Ising trigonal bipyramid of five spins with a uniform cavity mode

With Pauli matrices X, Y, Z, and no cut-off on the quanta, whose energy is the unit,
H = h + a†a + gV(a + a†), g = 0.4,
h = Z₁ + Z₂ + Z₃ + Z₄ + Z₅ − 0.5(Z₁Z₂ + Z₁Z₃ + Z₁Z₄ + Z₁Z₅ + Z₂Z₃ + Z₂Z₄ + Z₂Z₅ + Z₃Z₄ + Z₃Z₅),
V = X₁ + X₂ + X₃ + X₄ + X₅.
Enclose the lowest energy E.

Bounds, which may include a small safety margin, are rounded outwards (lower ones down, upper ones up). Gaps come from the printed numbers.

h has the lowest level −9.500. With |A|² = A†A, dropping |a + gV|² leaves h − 0.16V² ≥ −10.439, where
V² = 5 + 2(X₁X₂ + X₁X₃ + X₁X₄ + X₁X₅ + X₂X₃ + X₂X₄ + X₂X₅ + X₃X₄ + X₃X₅ + X₄X₅).
The bound ignores the commutators
C = [h, V] = 2i(Y₁ + Y₂ + Y₃ + Y₄ + Y₅) − i(Y₁Z₂ + Z₁Y₂ + Y₁Z₃ + Z₁Y₃ + Y₁Z₄ + Z₁Y₄ + Y₁Z₅ + Z₁Y₅ + Y₂Z₃ + Z₂Y₃ + Y₂Z₄ + Z₂Y₄ + Y₂Z₅ + Z₂Y₅ + Y₃Z₄ + Z₃Y₄ + Y₃Z₅ + Z₃Y₅),
D = [V, C] = −4(Z₁ + Z₂ + Z₃ + Z₄ + Z₅) − 4(Y₁Y₂ − Z₁Z₂ + Y₁Y₃ − Z₁Z₃ + Y₁Y₄ − Z₁Z₄ + Y₁Y₅ − Z₁Z₅ + Y₂Y₃ − Z₂Z₃ + Y₂Y₄ − Z₂Z₄ + Y₂Y₅ − Z₂Z₅ + Y₃Y₄ − Z₃Z₄ + Y₃Y₅ − Z₃Z₅),
C†C = 38 − 16(Z₁ + Z₂ + Z₃) − 12(Z₄ + Z₅) + 2(X₁X₂ + X₁X₃ + X₁X₄ + X₁X₅ + X₂X₃ + X₂X₄ + X₂X₅ + X₃X₄ + X₃X₅) + 14(Y₁Y₂ + Y₁Y₃ + Y₂Y₃ + Y₄Y₅) + 6(Z₁Z₂ + Z₁Z₃ + Z₂Z₃ + Z₄Z₅) + 12(Y₁Y₄ + Y₁Y₅ + Y₂Y₄ + Y₂Y₅ + Y₃Y₄ + Y₃Y₅) + 4(Z₁Z₄ + Z₁Z₅ + Z₂Z₄ + Z₂Z₅ + Z₃Z₄ + Z₃Z₅) − 8(Y₁Y₂Z₃ + Y₁Z₂Y₃ + Z₁Y₂Y₃ + Y₁Y₂Z₄ + Y₁Z₂Y₄ + Z₁Y₂Y₄ + Y₁Y₂Z₅ + Y₁Z₂Y₅ + Z₁Y₂Y₅ + Y₁Y₃Z₄ + Y₁Z₃Y₄ + Z₁Y₃Y₄ + Y₁Y₃Z₅ + Y₁Z₃Y₅ + Z₁Y₃Y₅ + Z₁Y₄Y₅ + Y₂Y₃Z₄ + Y₂Z₃Y₄ + Z₂Y₃Y₄ + Y₂Y₃Z₅ + Y₂Z₃Y₅ + Z₂Y₃Y₅ + Z₂Y₄Y₅ + Z₃Y₄Y₅) − 4(Y₁Y₄Z₅ + Y₁Z₄Y₅ + Y₂Y₄Z₅ + Y₂Z₄Y₅ + Y₃Y₄Z₅ + Y₃Z₄Y₅) + 4(Y₁Y₂Z₃Z₄ + Y₁Z₂Y₃Z₄ + Y₁Z₂Z₃Y₄ + Z₁Y₂Y₃Z₄ + Z₁Y₂Z₃Y₄ + Z₁Z₂Y₃Y₄ + Y₁Y₂Z₃Z₅ + Y₁Z₂Y₃Z₅ + Y₁Z₂Z₃Y₅ + Z₁Y₂Y₃Z₅ + Z₁Y₂Z₃Y₅ + Z₁Z₂Y₃Y₅ + Y₁Y₂Z₄Z₅ + Z₁Z₂Y₄Y₅ + Y₁Y₃Z₄Z₅ + Z₁Z₃Y₄Y₅ + Y₂Y₃Z₄Z₅ + Z₂Z₃Y₄Y₅) + 2(Y₁Z₂Y₄Z₅ + Y₁Z₂Z₄Y₅ + Z₁Y₂Y₄Z₅ + Z₁Y₂Z₄Y₅ + Y₁Z₃Y₄Z₅ + Y₁Z₃Z₄Y₅ + Z₁Y₃Y₄Z₅ + Z₁Y₃Z₄Y₅ + Y₂Z₃Y₄Z₅ + Y₂Z₃Z₄Y₅ + Z₂Y₃Y₄Z₅ + Z₂Y₃Z₄Y₅).

Eigenstates have ⟨[H, Va]⟩ = ⟨(C − V)a − gV²⟩ = 0. Adding cg times this and its adjoint turns the square into |a + g(1 − c)V − gcC|², and leaves h − g²[(1 + c²)V² − c(1 − c)D + c²C†C]. Its lowest level, a lower bound on E for any c, is at least −10.053 at c = 0.05, −9.822 at 0.1, −9.764 at 0.15, −9.913 at 0.2 and −10.325 at 0.25 (near the best of eleven values tried, 20 ms in all). For c = 0.15 the operator is
h − 0.1636V² + 0.0204D − 0.0036C†C.

The adiabatic bound works with the coordinate q = (a + a†)/2 instead. The zero-point energy of an oscillator of frequency κ gives a†a ≥ (1 − κ²)q² − (1 − κ)/2, and what is left can be minimized at each q. The lowest level of h + 0.8qV is concave in q, so it lies above its chords, and its slope is at most 4 in size. At q = 0, ±0.4, …, ±2.4 it is at least −9.501, −9.593, −9.868, −10.323, −10.952, −11.746, −12.692. With κ = 0.6 the worst piece is −9.501 − 0.23q + 0.64q² − 0.2, at q ≈ 0.180, so E ≥ −9.722. A finer and wider grid gives −9.676 at κ = 0.65, and a coherent state at q = 0 gives E ≤ −9.499.

Ritz gives −9.622 with 1 quantum, −9.6431 with 2, −9.64954 with 4 and −9.6498643 with 8. From below, E ≥ x if every 32×32 pivot Fₙ = h + n − x − (n + 1)g²VFₙ₊₁⁻¹V is positive, where a completed square shows Fₙ ≥ n/2 for large n. With that and Ritz at 27 quanta, E is in [−9.6498648, −9.6498647] (60 ms). Relative to the shift from h's level (≈ 0.150) the gaps are 526% (square), 76% (commutator) and 17% (adiabatic).

uncertified means | h | V² | D | C†C
lowest level at c = 0 | −9.33 | 6.96 | 57.65 | 122.35
at c = 0.15 | −9.47 | 5.76 | 57.00 | 142.99
Ritz state, with ⟨a†a⟩ ≈ 0.064 | −9.33 | 5.56 | 55.04 | 154.79

As g varies, with the lower bounds on the left:
g | square | commutator (c) | adiabatic (κ) | E | coherent state
0.1 | −9.551 | −9.516 (0.15) | −9.511 (0.98) | [−9.508, −9.507] | −9.499
0.2 | −9.708 | −9.562 (0.15) | −9.541 (0.92) | [−9.532, −9.531] | −9.499
0.3 | −9.990 | −9.643 (0.15) | −9.591 (0.82) | [−9.576, −9.575] | −9.499
0.4 | −10.439 | −9.764 (0.15) | −9.676 (0.65) | [−9.650, −9.649] | −9.499
0.6 | −12.314 | −10.944 (0.1) | −10.982 (0.05) | [−10.615, −10.614] | −10.489
0.8 | −17.261 | −16.746 (0.05) | −17.133 (0) | [−16.650, −16.649] | −16.622